Testing second-order perturbation theory for a linear rotor in an axial field

(a) A linear rotor has H = L² + V with V = 2 cos θ + 2 cos²θ, in units of its rotational constant. E₀ is its lowest energy. Let C be the energy through second order in P = V. First order is too high and the second-order term is negative, which suggests E₀ ≥ C. Prove or refute this.
(b) As in (a), with V = 6 cos θ + 2 cos²θ.

Bounds are rounded outwards (lower ones down, upper ones up), and in the proof C is rounded towards E₀. Gaps and percentages come from the rounded numbers as printed.

(a) The ground state has no node, so work among functions of θ alone. Here ∇²ψ = ψ″ + ψ′ cot θ, with weight sin θ. With c = cos θ ∈ [−1, 1], V = 2c² + 2c.

Without P = 2c² + 2c the state is φ = 1, at energy 0. Averaging over the normalized measure, ⟨cⁿ⁺²⟩/⟨cⁿ⟩ = (n + 1)/(n + 3) and odd moments vanish, so ⟨c²⟩ = 1/3 and ⟨c⁴⟩ = 1/5. Then the first order is ⟨2c² + 2c⟩ = 2/3. The correction gφ solves −∇²g = −2c² − 2c + 2/3, and matching powers gives g = −c²/3 − c. The second order is
  ⟨g(P − 2/3)⟩ = ⟨−2c⁴/3 − 8c³/3 − 16c²/9 + 2c/3⟩ = −2/15 − 16/27 = −98/135
so C = 2/3 − 98/135 = −8/135 < −0.0592.

For real W(θ), integrating ‖ψ′ + Wψ‖² by parts gives H = A†A + U, with A = d/dθ + W and U = V + div W − W², where div W = W′ + W cot θ. As A†A ≥ 0, E₀ ≥ inf U, and a number lies under U if the difference can be written with no negative term. With W = (bc + a) sin θ, U = b²c⁴ + 2abc³ + (a² − b² + 3b + 2)c² + (−2ab + 2a + 2)c − a² − b, and inf U is largest near a = −0.629 and b = −0.552. For W = (−7c/12 − 2/3) sin θ,
  div W = −7c²/4 − 4c/3 + 7/12 and W² = −49c⁴/144 − 7c³/9 − 5c²/48 + 7c/9 + 4/9
  U = 49c⁴/144 + 7c³/9 + 17c²/48 − c/9 + 5/36
  U − 1/8 = 49c⁴/144 + 7c³/9 + 17c²/48 − c/9 + 1/72 = (49/144)(c² + 8c/7 − 1/6)² + (5/216)(c + 2/5)² + 19/25920 ≥ 0
so E₀ ≥ 1/8 = 0.125. That exceeds C, so the claim is true here.

Upper bound. The mean energy of any trial state is at least E₀. Take ψ = 1 − 2c/3, so that ψ′ = (2/3) sin θ. Averaging over the normalized measure, ⟨cⁿ⁺²⟩/⟨cⁿ⟩ = (n + 1)/(n + 3) and odd moments vanish, so ⟨c²⟩ = 1/3 and ⟨c⁴⟩ = 1/5. Then
  norm = ⟨4c²/9 − 4c/3 + 1⟩ = 4/27 + 1 = 31/27
  kinetic = ⟨−4c²/9 + 4/9⟩ = −4/27 + 4/9 = 8/27
  potential = ⟨8c⁴/9 − 16c³/9 − 2c²/3 + 2c⟩ = 8/45 − 2/9 = −2/45
and E₀ ≤ (8/27 − 2/45)/(31/27) = 34/155 < 0.2194.

A more flexible state does better. Take ψ = 1 − 2c/3 − c²/12, so that ψ′ = (c/6 + 2/3) sin θ. With ⟨c⁶⟩ = 1/7 as well,
  norm = ⟨c⁴/144 + c³/9 + 5c²/18 − 4c/3 + 1⟩ = 1/720 + 5/54 + 1 = 2363/2160
  kinetic = ⟨−c⁴/36 − 2c³/9 − 5c²/12 + 2c/9 + 4/9⟩ = −1/180 − 5/36 + 4/9 = 3/10
  potential = ⟨c⁶/72 + 17c⁵/72 + 7c⁴/9 − 19c³/9 − 2c²/3 + 2c⟩ = 1/504 + 7/45 − 2/9 = −163/2520
and E₀ ≤ (3/10 − 163/2520)/(2363/2160) = 3558/16541 < 0.2152.

So 0.1250 ≤ E₀ ≤ 0.2152, a gap of 13% of the zero-point energy (0.711). Numerically (uncertified) E₀ ≈ 0.21053. On the same scale the lower bound misses it by 12%, and the upper bounds 0.2194 and 0.2152 by 1.2% and 0.66%. C ≈ −0.05926 lies below the numerical E₀ by 38% of that scale.

(b) With c = cos θ ∈ [−1, 1], V = 2c² + 6c.

Without P = 2c² + 6c the state is φ = 1, at energy 0. Averaging over the normalized measure, ⟨cⁿ⁺²⟩/⟨cⁿ⟩ = (n + 1)/(n + 3) and odd moments vanish, so ⟨c²⟩ = 1/3 and ⟨c⁴⟩ = 1/5. Then the first order is ⟨2c² + 6c⟩ = 2/3. The correction gφ solves −∇²g = −2c² − 6c + 2/3, and matching powers gives g = −c²/3 − 3c. The second order is
  ⟨g(P − 2/3)⟩ = ⟨−2c⁴/3 − 8c³ − 160c²/9 + 2c⟩ = −2/15 − 160/27 = −818/135
so C = 2/3 − 818/135 = −728/135 < −5.3925.

With W = a sin θ, U = (a² + 2)c² + (2a + 6)c − a², and inf U is largest near a = −1.05. For W = −sin θ,
  div W = −2c and W² = 1 − c²
  U = 3c² + 4c − 1
  U + 7/3 = 3c² + 4c + 4/3 = 3(c + 2/3)² ≥ 0
so E₀ ≥ −7/3 > −2.3334. That exceeds C, so the claim is true here.

Upper bound. Take ψ = 1 − c, so that ψ′ = sin θ. Averaging over the normalized measure, ⟨cⁿ⁺²⟩/⟨cⁿ⟩ = (n + 1)/(n + 3) and odd moments vanish, so ⟨c²⟩ = 1/3 and ⟨c⁴⟩ = 1/5. Then
  norm = ⟨c² − 2c + 1⟩ = 1/3 + 1 = 4/3
  kinetic = ⟨−c² + 1⟩ = −1/3 + 1 = 2/3
  potential = ⟨2c⁴ + 2c³ − 10c² + 6c⟩ = 2/5 − 10/3 = −44/15
and E₀ ≤ (2/3 − 44/15)/(4/3) = −17/10 = −1.7.

A more flexible state does better. Take ψ = 1 − 11c/6 + c², so that ψ′ = (11/6 − 2c) sin θ. With ⟨c⁶⟩ = 1/7 as well,
  norm = ⟨c⁴ − 11c³/3 + 193c²/36 − 11c/3 + 1⟩ = 1/5 + 193/108 + 1 = 1613/540
  kinetic = ⟨−4c⁴ + 22c³/3 + 23c²/36 − 22c/3 + 121/36⟩ = −4/5 + 23/108 + 121/36 = 749/270
  potential = ⟨2c⁶ − 4c⁵/3 − 203c⁴/18 + 149c³/6 − 20c² + 6c⟩ = 2/7 − 203/90 − 20/3 = −5441/630
and E₀ ≤ (749/270 − 5441/630)/(1613/540) < −1.9626.

So −2.3334 ≤ E₀ ≤ −1.9626, a gap of 18% of the zero-point energy (2.03). Numerically (uncertified) E₀ ≈ −1.96622. On the same scale the lower bound misses it by 18%, and the upper bounds −1.7000 and −1.9626 by 13% and 0.18%. C ≈ −5.39259 lies below the numerical E₀ by 169% of that scale.